28 particles with the Yukawa repulsion exp(−2r)/r in a periodic 2D cell

28 identical classical particles lie in a periodic cell of area 28, which is a 1 : 2 rectangle. They and their images interact by v(r) = exp(−2r)/r. Enclose e₀, the least value of the energy per particle e.

Bounds, including those on the frustration, are rounded outwards (lower ones down, upper ones up). Gaps come from the printed bounds.

The edges are 3.742, 7.483, and the wave exp(2πik·x) with indices (n₁ n₂) has k² = q/56, where q = 4n₁² + n₂². Take Ewald's split v = s + w with s = ∫ exp(−τr²) exp(−1/τ) dτ/√(πτ) over τ > π, and let a hat denote the Fourier transform. Then e = b + ½ Σ s(r) + ½ Σ m ŵ(k). The first sum is over a particle's partners and images, averaged over particles, and the second over k ≠ 0, with m = |Σ exp(2πik·x)|²/784. The constant is b = [ŵ(0) − w(0)]/2 = 0.3650503729. Both sums are nonnegative, so e₀ ≥ 0.3650.

A Bravais lattice fits if its reciprocal basis has integer indices with determinant ±28. The best found are:
basis | q | first three r (partners) | ½ Σ s | ½ Σ m ŵ | e, at most
(4 0) (2 7) | 64, 65 | 1.069 (2), 1.077 (4), 1.856 (4) | 0.0152011995 | 0.0133007287 | 0.393552302
(1 7) (4 0) | 53, 64 | 0.973 (2), 1.069 (2), 1.232 (2) | 0.01833 | 0.01584 | 0.39923
(3 −4) (1 8) | 52, 68 | 0.964 (2), 1.102 (2), 1.195 (2) | 0.018427 | 0.015899 | 0.39938
(2 −6) (3 5) | 52, 61 | 0.964 (2), 1.044 (2), 1.343 (2) | 0.019759 | 0.016996 | 0.40181
None of 304 numerical descents beats the first.

Following Delsarte and Yudin, move a function g(x) = Σ g_k cos(2πk·x)/28 from the first sum to the second. Both stay nonnegative if g lies below s summed over images and g_k ≥ −ŵ(k), and the bound rises by [g₀ − g(0)]/2. Linear programs find g, and Taylor bounds on boxes prove the inequality. Gaps are relative to the 0.0285 between b and the upper bound. Unused waves have g_k = 0, so their ½ Σ m ŵ is dropped, which is listed for the best trial on the same scale. The relaxed (dual) optimum can give an unused wave an impossible m ≤ −0.002, and the first with k² < 5.5 is named.
q up to | waves | lower bound | gap | dropped | violated | seconds
17 | 28 | 0.3677 | 91% | 47% | m(1 4) = −0.35 | 0.2
37 | 58 | 0.3774 | 57% | 47% | m(1 6) = −0.19 | 0.3
61 | 92 | 0.3800 | 48% | 47% | m(0 9) = −0.072 | 0.4
125 | 200 | 0.3935324 | 0.070% | under 0.1% | m(4 8) = −0.0037 | 1.3 (second of two passes)
185 | 294 | 0.39354865 | 0.013% | under 0.1% | – | 4.8
281 | 444 | 0.393552248 | 0.00019% | under 0.1% | – | 0.8 (second of two passes)
So 0.393552248 ≤ e₀ ≤ 0.393552302. The smallest gaps also reflect the solver's tolerance, which tightens from row to row.

Some waves of the best certificate, with m averaged over those related by symmetry (uncertified; 0 means zero within the solvers' tolerance):
indices | number | q | k | ŵ | ŵ + g_k | m, relaxed | m, trial
(0 1) | 2 | 1 | 0.134 | 1.12 | 1.15 | 0 | 0
(0 2) | 2 | 4 | 0.267 | 0.716 | 0.731 | 0 | 0
(1 0) | 2 | 4 | 0.267 | 0.716 | 0.731 | 0 | 0
(3 3) | 4 | 45 | 0.896 | 0.0180 | 0.00373 | 0 | 0
(0 7) | 2 | 49 | 0.935 | 0.0134 | 0.0017 | 0 | 0
(2 6) | 4 | 52 | 0.964 | 0.0108 | 6.6×10⁻⁵ | 0 | 0
(3 4) | 4 | 52 | 0.964 | 0.0108 | 9.5×10⁻⁶ | 0 | 0
(1 7) | 4 | 53 | 0.973 | 0.0101 | 3.6×10⁻⁶ | 0 | 0
(3 5) | 4 | 61 | 1.044 | 0.00572 | 9.0×10⁻⁷ | 0 | 0
(0 8) | 2 | 64 | 1.069 | 0.00464 | 4.0×10⁻⁶ | 0 | 0
(4 0) | 2 | 64 | 1.069 | 0.00464 | 0 | 1 | 1
(2 7) | 4 | 65 | 1.077 | 0.00433 | 0 | 1 | 1
(4 1) | 4 | 65 | 1.077 | 0.00433 | 1.5×10⁻⁶ | 0 | 0
(1 8) | 4 | 68 | 1.102 | 0.00352 | 1.3×10⁻⁶ | 0 | 0
(4 2) | 4 | 68 | 1.102 | 0.00352 | 1.9×10⁻⁶ | 0 | 0
(3 6) | 4 | 72 | 1.134 | 0.00268 | 2.4×10⁻⁶ | 0 | 0
(4 3) | 4 | 73 | 1.142 | 0.00250 | 2.7×10⁻⁶ | 0 | 0
(2 8) | 4 | 80 | 1.195 | 0.00156 | 0.00043 | 0 | 0
(4 4) | 4 | 80 | 1.195 | 0.00156 | 0.00052 | 0 | 0
(0 9) | 2 | 81 | 1.203 | 0.00146 | 0.0012 | 0 | 0

The infinite triangular crystal has e = 0.393542849. This cell provably frustrates it, by between 9.39×10⁻⁶ and 9.46×10⁻⁶ per particle.